A two-dimensional donor in a half disc with a harmonic potential: Temple and Lehmann bounds

In effective atomic units, H = −½∇² − 1/r + 0.00125r² acts in the 2D continuum region r < 6, 0 < φ < π, with ψ = 0 at r = 6 and ψ = 0 on the flat part of the boundary. Enclose E, the second level with the angular factor sin φ. Levels are counted within that sector.

Bounds, including intermediate ones, are rounded outwards (lower ones down, upper ones up). Gaps and percentages come from the printed numbers.

If E < ρ ≤ E₃, the third level, then (H − E)(H − ρ) ≥ 0. That gives Temple's E ≥ ⟨H⟩ − variance/(ρ − ⟨H⟩) whenever ⟨H⟩ < ρ. The term 0.00125r² is at least 0. Removing the wall at r = 6 lowers every level, to the Coulomb level n = 1 + 5/2 = 7/2, so E₃ ≥ −1²/(2·3.5²) ≥ −0.04082. A share 0.39 of the kinetic energy holds −1/r above its level n = 3/2, −(2/9)/0.39. The other 0.61 sees the empty cavity, whose third level exceeds 1.437, so E₃ ≥ 0.61·1.437 − (2/9)/0.39 ≥ 0.3067. The tangent 1/r ≤ (15/32)/r² + 8/15 turns the empty cavity's Bessel order 1 into 1/4. That function's third positive zero exceeds 9.042, so E₃ ≥ 9.042²/72 − 8/15 ≥ 0.6021. Rounding down, take ρ = 0.6.

The angular factor is an eigenfunction of the angular Laplacian with eigenvalue −1. Put r = 6x and write the radial function as r f(x). On 0 < x < 1,
  Hf = [−25x f″ − 75f′ − (300 − 81x³)f]/(1800x).
The measure is x³ dx, and f needs f(1) = 0. The first three basis functions are
  f₁ = 1 − x,  Hf₁ = −(1/8)/x + 1/6 + (9/200)x² − (9/200)x³
  f₂ = x − x²,  Hf₂ = −(1/24)/x − 1/18 + (1/6)x + (9/200)x³ − (9/200)x⁴
  f₃ = x² − x³,  Hf₃ = −1/9 + (1/24)x + (1/6)x² + (9/200)x⁴ − (9/200)x⁵
i, j | ⟨fᵢ, fⱼ⟩ | ⟨fᵢ, Hfⱼ⟩ | ⟨Hfᵢ, Hfⱼ⟩
1, 1 | 1/60 | −61/33600 | 86267/100800000
1, 2 | 1/105 | −13/25200 | 542677/831600000
2, 2 | 1/168 | 239/1512000 | 1113353/1663200000
1, 3 | 1/168 | −37/504000 | 956603/1663200000
2, 3 | 1/252 | 739/2079000 | 664277/926640000
3, 3 | 1/360 | 8009/16632000 | ≈8.48425263e-4

The 2×2 secular equation 432000ε² − 84040ε − 28099 = 0 has roots −0.17568 and 0.37023 (rounded up), so E ≤ 0.37023. Lehmann's vector, which maximizes the Temple bound, is near
  f = f₁ + f₂ = 1 − x²,
  Hf = −(1/6)/x + 1/9 + (1/6)x + (9/200)x² − (9/200)x⁴,
with ⟨H⟩ = −2033/31500 ≈ −0.0645 and variance 0.06376. Subtracting 0.06376/0.6645 ≈ 0.0960 gives E ≥ −0.1605.
The 3×3 secular equation ε³ − 1.29909ε² + 0.0137750ε + 0.0580305 ≈ 0 has roots −0.19266, 0.24077 and 1.2510 (rounded up), so E ≤ 0.24077. Lehmann's vector is near
  f = 4f₁ − 12f₂ + 7f₃ = 4 − 16x + 19x² − 7x³,
  Hf = 5/9 − (41/24)x + (101/75)x² − (18/25)x³ + (171/200)x⁴ − (63/200)x⁵,
with ⟨H⟩ = 9997/40920 ≈ 0.2443 and variance 0.004439. Subtracting 0.004439/0.3557 ≈ 0.0125 gives E ≥ 0.2318.

More polynomials close the gap, which is given relative to Δ = E₃ − E ≈ 0.700:
functions | Ritz upper | Temple with Ritz's vector | Lehmann lower | gap/Δ | seconds
2 | 0.38 | −0.75 | −0.17 | 0.79 | 0.002
3 | 0.2408 | 0.2114 | 0.2325 | 0.012 | 0.003
4 | 0.2393 | 0.2340 | 0.2361 | 0.0046 | 0.004
5 | 0.23892 | 0.23842 | 0.23871 | 3.0e-4 | 0.006
7 | 0.23889855 | 0.23889751 | 0.23889811 | 6.3e-7 | 0.008
9 | 0.23889853599 | 0.23889853530 | 0.23889853572 | 3.9e-10 | 0.01

The lower bound that each floor gives, with three functions (the last is min Hψ/ψ for a polynomial with two nodes):
floor | ρ | Lehmann
free atom | −0.04082 | no bound
shared kinetic energy | 0.3067 | 0.18165
inverse-square tangent | 0.6021 | 0.23261
local energy | 0.939 | 0.23839
At ρ = 0.6, raising the lower bound from 0.2325 to 0.23889853572 closes 77% of the 3-function gap.

Local-energy bounds on the same level as the outer wall moves:
outer wall's r | lower | upper
4.2 | 0.75201 | 0.75202
5.4 | 0.34652 | 0.34653
6 | 0.23889 | 0.23890
7.8 | 0.07562 | 0.07563